Ising model on the breathing kagome lattice, with J₁, J₂, J₄ and J₅

The infinite breathing kagome lattice has sites (0,0), (2,0), (0,2), repeated with periods (5,0) and (0,5), with metric R² = x² + xy + y². Each site has a spin σ = ±1, and H = Σ J σᵢσⱼ, counting each pair once, with couplings labelled by symmetry class.

class | R² | example | pairs per site
1 | 4 | (0,0) to (2,0) | 1
2 | 9 | (−3,0) to (0,0) | 1
4 | 25 | (0,0) to (5,0) | 2
5 | 39 | (0,0) to (5,2) | 2

Bound the ground-state energy per site, E₀, for (J₁, J₂, J₄, J₅) = (4, 1, 1, 2), (3, 2, 2, −1), (3, 2, 1, −1), (−3, −1, 1, 1) and (6, −2, 5, −5).

With spatial averages C = ⟨σᵢσⱼ⟩, the energy per site is E = J₁C₁ + J₂C₂ + 2J₄C₄ + 2J₅C₅. An inequality that holds in every state of a small cluster can be averaged over all the cluster's symmetry images. That makes it a linear constraint on these moments in any configuration, periodic or not. Below, a, b, c, … are the values on a cluster's sites, in order, and brackets give the classes of their pairs. Each step adds a constraint that the last optimum violates, and minimizes E again. The steps were picked from a wider search, with the final certificate known.

For (4, 1, 1, 2), E = 4C₁ + C₂ + 2C₄ + 4C₅. Term by term, E ≥ −11 at the moments (C₁, C₂, C₄, C₅) = (−1, −1, −1, −1).
On the triangle a (−5,0), b (0,0), c (0,2) [bc in class 1; ab in 4; ac in 5], ⟨(a+b+c)²⟩ = 3 + 2C₁ + 2C₄ + 2C₅ ≥ 1, as the sum is odd, so L₁ = 1 + C₁ + C₄ + C₅ ≥ 0. It was −2 at the last optimum; now linear programming gives E ≥ −7 at (−1, −1, 1, −1).
On the equilateral triangle a (2,−5), b (−5,0), c (0,2) [all pairs in class 5], (a+b+c)² ≥ 1 gives L₂ = 1 + 3C₅ ≥ 0. It was −2; now E ≥ −17/3 at (−1, −1, 1/3, −1/3).
On (0,0), (2,0), (0,2) [all pairs in class 1], (a+b+c)² ≥ 1 gives L₃ = 1 + 3C₁ ≥ 0. It was −2; now E ≥ −13/3 at (−1/3, −1, −1/3, −1/3).
On (−3,0), (0,0), (2,0) [bc in 1; ab in 2; ac in 4], (a+b+c)² ≥ 1 gives L₄ = 1 + C₁ + C₂ + C₄ ≥ 0. It was −2/3; now E ≥ −11/3 at (−1/3, −1/3, −1/3, −1/3).
The certificate is E + 11/3 = L₁ + L₂ + (2/3)L₃ + L₄, in which no term is negative. From above, a search of periodic cells suggests σ = +1 only where x − y ≡ 0, 2, 3, 10 mod 15 (9-site cell). Per cell 6 of 9, 6 of 9, 12 of 18 and 12 of 18 pairs are antiparallel, which matches the optimum, so E₀ = −11/3.
Relative to the ordering energy (a uniformly random configuration’s energy minus this one’s), 11/3, the gap went 200%, 91%, 55%, 18%, 0, and dropping one constraint reopens it to 18% (L₁), 55% (L₂), 36% (L₃) or 18% (L₄). For general couplings the multipliers are 2J₄ − J₂ on L₁, (J₂ − 2J₄ + 2J₅)/3 on L₂, (J₁ − 2J₄)/3 on L₃ and J₂ on L₄. Varying J₂ alone, the proof holds for 0 ≤ J₂ ≤ 2. Below 0 the structure is beaten by σ = −1 only where y ≡ 0, 7 mod 10 (6-site cell), with moments (−1/3, 1, −1/3, −1/3).

For (3, 2, 2, −1), E = 3C₁ + 2C₂ + 4C₄ − 2C₅. With L₁ to L₄, E ≥ −19/3 at (−1/3, 1/3, −1, 1).
On the sites of L₁, (a+b−c)² ≥ 1 gives L₅ = 1 − C₁ + C₄ − C₅ ≥ 0. It was −2/3; now E ≥ −5 at (−1/3, −1/3, −1/3, 1).
On (0,0), (5,2), (2,5) [bc in 2; ab, ac in 5], (b+c−a)² ≥ 1 gives L₆ = 1 + C₂ − 2C₅ ≥ 0. It was −4/3, but (−1/3, 1/9, −7/9, 5/9) still reaches −5.
On a (0,5), b (7,0), c (2,0), d (0,0) [cd in 1; bc, da in 4; ab in 5], one of a = b, b ≠ c, c ≠ d, d ≠ a must fail. Their failure rates obey (1 − C₅)/2 + 2(1 + C₄)/2 + (1 + C₁)/2 ≥ 1, or L₇ = 2 + C₁ + 2C₄ − C₅ ≥ 0. It was −4/9; now E ≥ −67/15 at (−1/3, −1/15, −3/5, 7/15).
On a (0,0), b (2,0), c (5,0), d (7,0), e (0,7) [ab, cd in 1; bc in 2; ac, bd in 4; be, ce in 5; ad, ae, de in a further class 6′, with R² = 49], ⟨(2a+2b+c+2d−e)²⟩ = 14 + 12C₁ + 4C₂ + 12C₄ − 6C₅, so L₈ = 7 + 6C₁ + 2C₂ + 6C₄ − 3C₅ ≥ 0. It was −2/15; now E ≥ −49/11 at (−3/11, −1/11, −7/11, 5/11).
On a (0,0), b (2,0), c (5,0), d (0,2), e (5,2), f (0,5) [ab, ad, bd, ce in 1; bc, df in 2; be, bf, cd, ef in a further class 3, with R² = 19; ac, af in 4; cf, de in a further class 4′, with R² = 25; ae in 5], ⟨(2a+b+c+d−e+f)²⟩ = 9 + 8C₁ + 4C₂ + 8C₄ − 4C₅ ≥ 1, so L₉ = 2 + 2C₁ + C₂ + 2C₄ − C₅ ≥ 0. It was −4/11; now E ≥ −4 at (0, −1/3, −2/3, 1/3).
The certificate is E + 4 = (1/2)L₄ + (1/2)L₅ + (3/2)L₉. Take σ = −1 only at (−3,0), (0,0), (0,2), (5,2), (−3,5), (5,5), with periods (10,0), (0,10) (12-site cell). Per cell 6 of 12, 6 of 12, 24 of 24 and 12 of 24 pairs are antiparallel, and the moments are (0, 0, −1, 0), so E₀ = −4.
Relative to the ordering energy, 4, the gap went 58%, 25%, 25%, 12%, 11%, 0, and dropping one constraint reopens it to 8.3% (L₄), 8.3% (L₅) or 11% (L₉). The simpler choice of σ = −1 only where 2x + y ≡ 0, 2, 9 mod 10 (6-site cell) has moments (−1/3, −1/3, −1/3, 1/3), so the certificate's nonzero term is L₅ = 2/3, and it lies (1/2)·(2/3) = 1/3 above the lower bound.

For (3, 2, 1, −1), E = 3C₁ + 2C₂ + 2C₄ − 2C₅. With L₁ to L₉, E ≥ −3 at (−1/3, −1/3, −1/3, 1/3).
The certificate is E + 3 = (1/3)L₃ + (2/3)L₄ + (2/3)L₆ + (2/3)L₉. Take σ = −1 only where 2x + y ≡ 0, 2, 9 mod 10 (6-site cell). Per cell 4 of 6, 4 of 6, 8 of 12 and 4 of 12 pairs are antiparallel, which matches the optimum, so E₀ = −3.
Relative to the ordering energy, 3, dropping one constraint reopens the gap to 22% (L₃), 11% (L₄), 44% (L₆) or 8.1% (L₉). As C₅ = 1/3 + (2/3)L₄ − (1/3)L₆ − (1/3)L₉, any configuration within ε of E₀ has 1/3 − (1/2)ε ≤ C₅ ≤ 1/3 + ε.

For (−3, −1, 1, 1), E = −3C₁ − C₂ + 2C₄ + 2C₅. With L₁ to L₉, E ≥ −16/3 at (1, 1, −1/3, −1/3).
On the sites of L₄, (a−b+c)² ≥ 1 gives L₁₀ = 1 − C₁ − C₂ + C₄ ≥ 0. It was −4/3; now E ≥ −4 at (1, −1/3, −1/3, −1/3).
The certificate is E + 4 = L₂ + L₅ + L₁₀ + (1 − C₁). Take σ = −1 only where y ≡ 0 mod 2 (6-site cell). Per cell 0 of 6, 4 of 6, 8 of 12 and 8 of 12 pairs are antiparallel, which matches the optimum, so E₀ = −4.
Relative to the ordering energy, 4, the gap went 33%, 0, and dropping one constraint reopens it to 50% (L₂), 17% (L₅) or 33% (L₁₀). For general couplings the multipliers are (J₂ + 2J₄ + 2J₅)/3 on L₂, J₂ + 2J₄ on L₅, −J₂ on L₁₀ and −J₁ − 2J₄ on (1 − C₁). Varying J₂ alone, the proof holds for −2 ≤ J₂ ≤ 0.

For (6, −2, 5, −5), E = 6C₁ − 2C₂ + 10C₄ − 10C₅. With L₁ to L₁₀, E ≥ −52/3 at (−1/3, 1, −1/3, 1).
The certificate is E + 52/3 = (1/3)L₃ + 5L₇ + 2(1 − C₂) + 5(1 − C₅). Take σ = +1 only where x − y ≡ 0 mod 3 (9-site cell). Per cell 6 of 9, 0 of 9, 12 of 18 and 0 of 18 pairs are antiparallel, which matches the optimum, so E₀ = −52/3.
Relative to the ordering energy, 52/3, dropping one constraint reopens the gap to 3.8% (L₃). Dropping just L₇ costs nothing. As C₄ = −1/3 − (1/6)L₃ + (1/2)L₇ − (1/2)(1 − C₅), any configuration within ε of E₀ has −1/3 − (1/2)ε ≤ C₄ ≤ −1/3 + (1/10)ε.

The searches whose results were kept took 0.01 s, with candidate clusters and inequalities already listed.